Matching powers in a factorization for a sextic potential in three dimensions

(a) A particle in three dimensions has H = −∇² + V with V = r⁶/4 + 3r⁴/2 − r² (ħ²/2m = 1). E₀ is its lowest energy with angular momentum ℓ = 1. Choose the factorization so as to cancel as much of V as possible. Does it give E₀ exactly?
(b) As in (a), with V = r⁶/4 + 3r⁴/2 + r²/4.

Bounds are rounded outwards (lower ones down, upper ones up). Gaps and percentages come from the rounded numbers as printed.

(a) Writing ψ = rYf(r), with Y a spherical harmonic, makes f a radial function in 5 dimensions, with ∇²f = f″ + 4f′/r and weight r⁴.

For real W(r), integrating ‖f′ + Wf‖² by parts gives H = A†A + U, with A = d/dr + W and U = V + div W − W², where div W = W′ + 4W/r (it is enough to treat f that vanish near r = 0). As A†A ≥ 0, E₀ ≥ inf U, and a number lies under U if the difference can be written with no negative term. Take W = ar³ + br, and cancel the coefficients in U of
  r⁶: 1/4 − a² = 0, take a = 1/2
  r⁴: 3/2 − 2ab = 3/2 − b = 0, so b = 3/2

With W = r³/2 + 3r/2,
  div W = 7r²/2 + 15/2 and W² = r⁶/4 + 3r⁴/2 + 9r²/4
  U = r²/4 + 15/2
  U − 15/2 = r²/4 ≥ 0
so E₀ ≥ 15/2 = 7.5, though not with equality, as U isn't constant.

It pays to cancel less. For W = 49r³/100 + 39r/25,
  div W = 343r²/100 + 39/5 and W² = 2401r⁶/10000 + 1911r⁴/1250 + 1521r²/625
  U = 99r⁶/10000 − 18r⁴/625 − 9r²/2500 + 39/5
  U − 31/4 = 99r⁶/10000 − 18r⁴/625 − 9r²/2500 + 1/20 = (r² − 2)²(99r²/10000 + 27/2500) + 17/2500 ≥ 0
so E₀ ≥ 31/4 = 7.75.

Upper bound. The mean energy of any trial state is at least E₀. The state f = e^(−ar²/2) has ⟨rⁿ⁺²⟩/⟨rⁿ⟩ = (n + 5)/(2a), and kinetic energy 5a/2. So ⟨H⟩ = 5a/2 + 315/(32a³) + 105/(8a²) − 5/(2a), which has a minimum near a = 2.36, and a = 5/2 gives E₀ ≤ 25/4 + 63/100 + 21/10 − 1 = 399/50 = 7.98.

So 7.750 ≤ E₀ ≤ 7.980, a gap of 2.9% of the height above the bottom of the well (7.94). Numerically (uncertified) E₀ ≈ 7.7778. On the same scale the lower bounds 7.500 and 7.750 miss it by 3.5% and 0.35%, and the upper by 2.5%.

(b) Take W = ar³ + br, and cancel the coefficients in U of
  r⁶: 1/4 − a² = 0, take a = 1/2
  r⁴: 3/2 − 2ab = 3/2 − b = 0, so b = 3/2

With W = r³/2 + 3r/2,
  div W = 7r²/2 + 15/2 and W² = r⁶/4 + 3r⁴/2 + 9r²/4
  U = 3r²/2 + 15/2
  U − 15/2 = 3r²/2 ≥ 0
so E₀ ≥ 15/2 = 7.5, though not with equality, as U isn't constant.

It pays to cancel less. For W = 11r³/25 + 91r/50,
  div W = 77r²/25 + 91/10 and W² = 121r⁶/625 + 1001r⁴/625 + 8281r²/2500
  U = 141r⁶/2500 − 127r⁴/1250 + 11r²/625 + 91/10
  U − 907/100 = (141/2500)r²(r² − 7/6)² + (3/100)(r² − 1)² + r²/1200 ≥ 0
so E₀ ≥ 907/100 = 9.07.

Upper bound. The state f = e^(−ar²/2) has ⟨rⁿ⁺²⟩/⟨rⁿ⟩ = (n + 5)/(2a), and kinetic energy 5a/2. So ⟨H⟩ = 5a/2 + 315/(32a³) + 105/(8a²) + 5/(8a), which has a minimum near a = 2.51, and a = 5/2 gives E₀ ≤ 25/4 + 63/100 + 21/10 + 1/4 = 923/100 = 9.23.

A more flexible state does better. Take f = (1 + 7r²/6)φ with φ = e^(−7r²/4), so that f′/φ = −49r³/12 − 7r/6. Averaging over the normalized φ², ⟨rⁿ⁺²⟩/⟨rⁿ⟩ = (n + 5)/7, so ⟨r²⟩ = 5/7, ⟨r⁴⟩ = 5/7, ⟨r⁶⟩ = 45/49, ⟨r⁸⟩ = 495/343 and ⟨r¹⁰⟩ = 6435/2401. Then
  norm = ⟨49r⁴/36 + 7r²/3 + 1⟩ = 35/36 + 5/3 + 1 = 131/36
  kinetic = ⟨2401r⁶/144 + 343r⁴/36 + 49r²/36⟩ = 245/16 + 245/36 + 35/36 = 3325/144
  potential = ⟨49r¹⁰/144 + 21r⁸/8 + 589r⁶/144 + 25r⁴/12 + r²/4⟩ = 715/784 + 1485/392 + 2945/784 + 125/84 + 5/28 = 11905/1176
and E₀ ≤ (3325/144 + 11905/1176)/(131/36) < 9.128.

So 9.070 ≤ E₀ ≤ 9.128, a gap of 0.64% of the height above the bottom of the well. Numerically (uncertified) E₀ ≈ 9.1077. On the same scale the lower bounds 7.500 and 9.070 miss it by 18% and 0.41%, and the upper bounds 9.230 and 9.128 by 1.3% and 0.22%.